Consistent marginals for a spin-½ chain with XX, XZ, ZX and X terms

Each site n ∈ ℤ has a spin ½, with Pauli matrices Xₙ, Yₙ, Zₙ, and

H = Σₙ [−XₙXₙ₊₁ + 1.5 (XₙZₙ₊₁ + ZₙXₙ₊₁) + Xₙ].

Bound the ground-state energy per site, e, by requiring a cluster's density matrix to look translation invariant.

Gaps and percentages come from the printed, rounded numbers, unless stated otherwise.

On sites 1, 2, 3, sharing each term equally among its copies gives

K = −(1/2) (X₁X₂ + X₂X₃) + (3/4) (X₁Z₂ + X₂Z₃ + Z₁X₂ + Z₂X₃) + (1/3) (X₁ + X₂ + X₃),

whose translates add up to H. The lowest of the 8 levels of K is −3.10142. So e ≥ −3.1015 (bounds are verified and rounded outwards). Averaged over translations, the true state has the same reduced density matrix (marginal) on sites 1, 2 and on 2, 3, and minimizing ⟨K⟩ under that condition raises the bound to −3.0309. To see what matters, each row below requires one more operator to have the same mean on all its copies in the cluster. Each was picked for its gain and simplicity, from up to 13 tried at that step.

operator | copies' means in the previous optimal density matrix | e ≥ | part of the full gain so far
Xₙ | −0.84, −0.70, −0.84 | −3.0823 | 27%
Zₙ | 0.53, 0.45, 0.53 | −3.0309 | 100%

The multipliers of these conditions add terms that cancel between translates. Rounded, they give the certificate

K′ = −0.5 X₁X₂ − 0.5 X₂X₃ + 0.75 X₁Z₂ + 0.75 X₂Z₃ + 0.75 Z₁X₂ + 0.75 Z₂X₃ − 0.6 X₁ + 2.2 X₂ − 0.6 X₃ + 0.54 Z₁ − 1.08 Z₂ + 0.54 Z₃.

The lowest of the 8 levels of K′ is −3.0330. So e ≥ −3.0330. The last row's −3.0309 uses the multipliers before rounding, in a separate certificate.

On sites 1…4, equal shares give −3.0697, and equal marginals on 1, 2, 3 and on 2, 3, 4 give −3.0192.

operator | copies' means in the previous optimal density matrix | e ≥ | part of the full gain so far | lost if only this row is dropped (from unrounded values)
ZₙZₙ₊₁ | 0.03, 0.15, 0.03 | −3.0593 | 21% | 65%
Zₙ | 0.516, 0.488, 0.488, 0.516 | −3.0582 | 23% | 77%
Xₙ | −0.826, −0.784, −0.784, −0.826 | −3.0197 | 99% | 76%

Rounded, the multipliers of these conditions give

K″ = −0.3 X₁X₂ − 0.4 X₂X₃ − 0.3 X₃X₄ + 0.5 X₁Z₂ + 0.5 X₂Z₃ + 0.5 X₃Z₄ + 0.5 Z₁X₂ + 0.5 Z₂X₃ + 0.5 Z₃X₄ − 0.4 X₁ + 0.9 X₂ + 0.9 X₃ − 0.4 X₄ − 0.2 Z₁Z₂ + 0.4 Z₂Z₃ − 0.2 Z₃Z₄ + 0.5 Z₁ − 0.5 Z₂ − 0.5 Z₃ + 0.5 Z₄.

The lowest of the 16 levels of K″ is −3.02223. So e ≥ −3.0223. The last row's −3.0197 uses the multipliers before rounding, and the full −3.0192 uses all the conditions, in separate certificates.

Matrix-product states of bond dimension χ give e ≤ −3.01365 (χ = 2), −3.013997 (χ = 4) and −3.013998 (χ = 8 to 32). The best product state found has −2.916332, so the correlation energy is about 0.097666. The table's three lower bounds impose no condition, equal means for the terms of H, and equal marginals. The gap from the third to −3.013998 is given relative to the correlation energy.

cluster | states | no condition | terms of H | marginals | gap | time
1, 2 | 4 | −3.439 | −3.439 | −3.439 | 435% | 0.3 s
1, 2, 3 | 8 | −3.1015 | −3.069 | −3.0309 | 17% | 0.02 s
1…4 | 16 | −3.0697 | −3.0192 | −3.0192 | 5.3% | 0.02 s
1…5 | 32 | −3.055 | −3.0163 | −3.01441 | 0.42% | 0.04 s
1…6 | 64 | −3.046 | −3.01437 | −3.01418 | 0.19% | 0.1 s
1…7 | 128 | −3.041 | −3.01423 | −3.014009 | 0.011% | 3 s

Hence −3.014009 ≤ e ≤ −3.013998. The lower bound comes from the marginals on sites 1…7, by a separate certificate that is not printed. On sites 1…7, operators outside H close 95% of the gap left at −3.01423.

uncertified mean | optimum on 3 spins | on 7 | trial state
XₙXₙ₊₁ | 0.623 | 0.647 | 0.647
XₙZₙ₊₁ | −0.532 | −0.515 | −0.515
ZₙXₙ₊₁ | −0.532 | −0.515 | −0.515
Xₙ | −0.811 | −0.822 | −0.822
Zₙ | 0.505 | 0.507 | 0.507

The optimum has entropy under 0.01 bits on sites 1, 2, 3 but 0.16 on 1, 2, a drop that no translation-invariant state can have. On 1…7 the drop is 0.026 bits.

With coefficient g on O = Xₙ, equal marginals within sites 1…6 and freshly optimized trial states with χ ≤ 16 give:

g | e ≥ | e ≤ | product state | gap | ⟨O⟩ at the optimum | in the trial state
0.25 | −2.4166 | −2.4146 | −2.2856 | 1.6% | −0.763 | −0.773
0.5 | −2.61097 | −2.61030 | −2.49311 | 0.57% | −0.790 | −0.792
1 | −3.01418 | −3.013998 | −2.916332 | 0.19% | −0.821 | −0.822
1.5 | −3.431094 | −3.431032 | −3.348975 | 0.076% | −0.845 | −0.846
2 | −3.858923 | −3.858898 | −3.789569 | 0.036% | −0.865 | −0.865